Exactly solvable pieces for the spin-1 Heisenberg model on an eight-coordinated trigonal net, J = (1, 1, 1/2)

Spins 1 sit on an infinite eight-coordinated trigonal net. Its 3D cell has three sites (A1 to A3), and A2(0,2,0) is A2 shifted by (0,2,0) cells. Each cell's twelve bonds form three symmetry classes:
class 1, J₁ = 1: A1–A2, A1–A2(0,2,0), A1–A3, A1–A3(2,0,0), A2–A3(2,0,1), A2–A3(0,−2,1) (making separate nets)
class 2, J₂ = 1: A1–A2(2,2,0), A1–A3(2,2,0), A2–A3(0,0,1) (making chains)
class 3, J₃ = 1/2: A1–A1(1,1,0), A2–A2(1,0,0), A3–A3(0,1,0) (making chains)
H = Σ J Sᵢ·Sⱼ counts each bond once, with ħ = 1. Bound the ground-state energy per site, e.

Decimal bounds are rounded outwards (lower ones down, upper ones up). Gaps and percentages come from the printed numbers.

Let cₖ be the mean of ⟨S·S⟩ over class k. The classes have 2, 1 and 1 bonds per site, so e = 2c₁ + c₂ + (1/2)c₃. An operator inequality on a small piece, averaged over its symmetry copies, constrains c₁, c₂ and c₃ in any state. Minimizing e under such constraints gives a lower bound. A piece's sites are numbered as listed, and a sum of spins shares its letter with its quantum number.

Single bonds allow −2 ≤ c₁, c₂, c₃ ≤ 1, so e ≥ −7, with the optimum c = (−2, −2, −2).

Stars.
(a) On the six-arm star {A1, A2, A3, A2(0,2,0), A3(2,0,0), A2(2,2,0), A3(2,2,0)}, K = S₂+…+S₇ and T = S₁+K give S₁·K = (1/2)T(T+1) − (1/2)K(K+1) − 1, with minimum −7 at (K, T) = (6, 5) (next −6 at (5, 4), then −5 at (4, 3)). Its bonds 1–2, 1–3, 1–4, 1–5 (class 1) and 1–6, 1–7 (class 2) give 4c₁ + 2c₂ ≥ −7, which the last optimum's −12 violates.
(b) On the eight-arm star {A1, A2, A3, A1(1,1,0), A1(−1,−1,0), A2(0,2,0), A3(2,0,0), A2(2,2,0), A3(2,2,0)}, K = S₂+…+S₉ and T = S₁+K give S₁·K = (1/2)T(T+1) − (1/2)K(K+1) − 1, with minimum −9 at (K, T) = (8, 7) (next −8 at (7, 6), then −7 at (6, 5)). Its bonds 1–2, 1–3, 1–6, 1–7 (class 1), 1–8, 1–9 (class 2) and 1–4, 1–5 (class 3) give 4c₁ + 2c₂ + 2c₃ ≥ −9, which the last optimum's −16 violates.
By (a) and (b), e = (1/4)(4c₁ + 2c₂) + (1/4)(4c₁ + 2c₂ + 2c₃) ≥ −7/4 − 9/4 = −4, now at c = (−5/4, −1, −1).

Complete multipartite pieces.
(c) On the square {A1, A2(0,0,−1), A3, A3(2,0,0)} (opposite corners first), K = S₁+S₂, L = S₃+S₄ and T = K+L give K·L = (1/2)T(T+1) − (1/2)L(L+1) − (1/2)K(K+1), with minimum −6 at (K, L, T) = (2, 2, 0) (next −5 at (2, 2, 1)). Its bonds 1–3, 1–4, 2–4 (class 1) and 2–3 (class 2) give 3c₁ + c₂ ≥ −6, which the last optimum's −19/4 satisfies.
They gain nothing, as c = (−5/4, −1, −1) still satisfies all 4 inequalities kept for these pieces. The others aren't listed here.

Trial states give upper bounds.
Put A2 and A3 down and A1 up, reversing with each step along the second or third axis. Then 6 of 6, 3 of 3 and 2 of 3 bonds are antiparallel, so c = (−1, −1, −1/3) and e ≤ −19/6 < −3.1666.
On each antiparallel bond of class 1 or 2, with i up and j down, now apply exp(−2iθ SˣᵢSʸⱼ), and write s = sin θ, u = cos θ. These gates commute, and a partner of spin S shortens a site's mean spin by u^(2S). Summing 2S over a site's partners gives m = 12. With g = uᵐ⁻¹, a gated bond's ⟨S·S⟩ is multiplied by gᵢgⱼ + s(gᵢ + gⱼ), and any other's by u^(2S) for each partner that its ends don't share:
  c₁ = −u²² − 2su¹¹
  c₂ = −u²² − 2su¹¹
  c₃ = −(1/3)u²⁴
At s = 0.08, c ≈ (−1.08626, −1.08626, −0.30862) and e ≤ −3.4130.

Each row keeps the pieces above it, except in the last column. Gaps run from the exact fractions above to the −3.4130 of the gated state, relative to its magnitude.
pieces added | inequalities kept for these pieces (the strongest for each left side) | e ≥ | gap | e ≥ from these and single bonds
single bonds | 6 | −7.0000 | 105% | −7.0000
stars | 18 | −4.0000 | 17% | −4.0000
complete multipartite pieces | 4 | −4.0000 | 17% | −5.0000
The last column also rests on:
  2c₁ + 2c₂ + 2c₃ ≥ −8, from equal weights on the complete bipartite graph of 2 + 3 sites {A1, A1(2,2,0), A1(1,1,0), A2(2,2,0), A3(2,2,0)}
  for complete multipartite pieces, e = (1/2)(3c₁ + c₂) + (1/4)(2c₁ + 2c₂ + 2c₃) ≥ −3 − 2 = −5
Of the inequalities kept in all rows together, 18 aren't printed above, as no bound in the table needs them.

So −4.0000 ≤ e ≤ −3.4130. The gated state leaves slack 0.4824 in (a) and 1.8652 in (b). Multiplied by 1/4 and 1/4, that is 21% and 79% of the gap of 0.5870. With e ≤ −3.4130, single bonds and the lettered inequalities force c₁ ≤ −0.206; c₃ ≤ 0.174.

Varying J₂ alone also uses:
  4c₁ ≥ −5, from equal weights on the four-arm star {A1, A2, A3, A2(0,2,0), A3(2,0,0)}
  2c₁ + 2c₂ ≥ −5, from equal weights on the four-arm star {A1, A2, A3, A2(2,2,0), A3(2,2,0)}
  2c₂ + 2c₃ ≥ −5, from equal weights on the four-arm star {A1, A1(1,1,0), A1(−1,−1,0), A2(2,2,0), A3(2,2,0)}
  4c₁ + 2c₃ ≥ −7, from equal weights on the six-arm star {A1, A2, A3, A1(1,1,0), A1(−1,−1,0), A2(0,2,0), A3(2,0,0)}
The bound is then a broken line:
J₂ | optimal c | e ≥
0 to 1 | (−5/4, −1, −1) | −3 − J₂
1 to 2 | (−1, −3/2, −1) | −5/2 − (3/2)J₂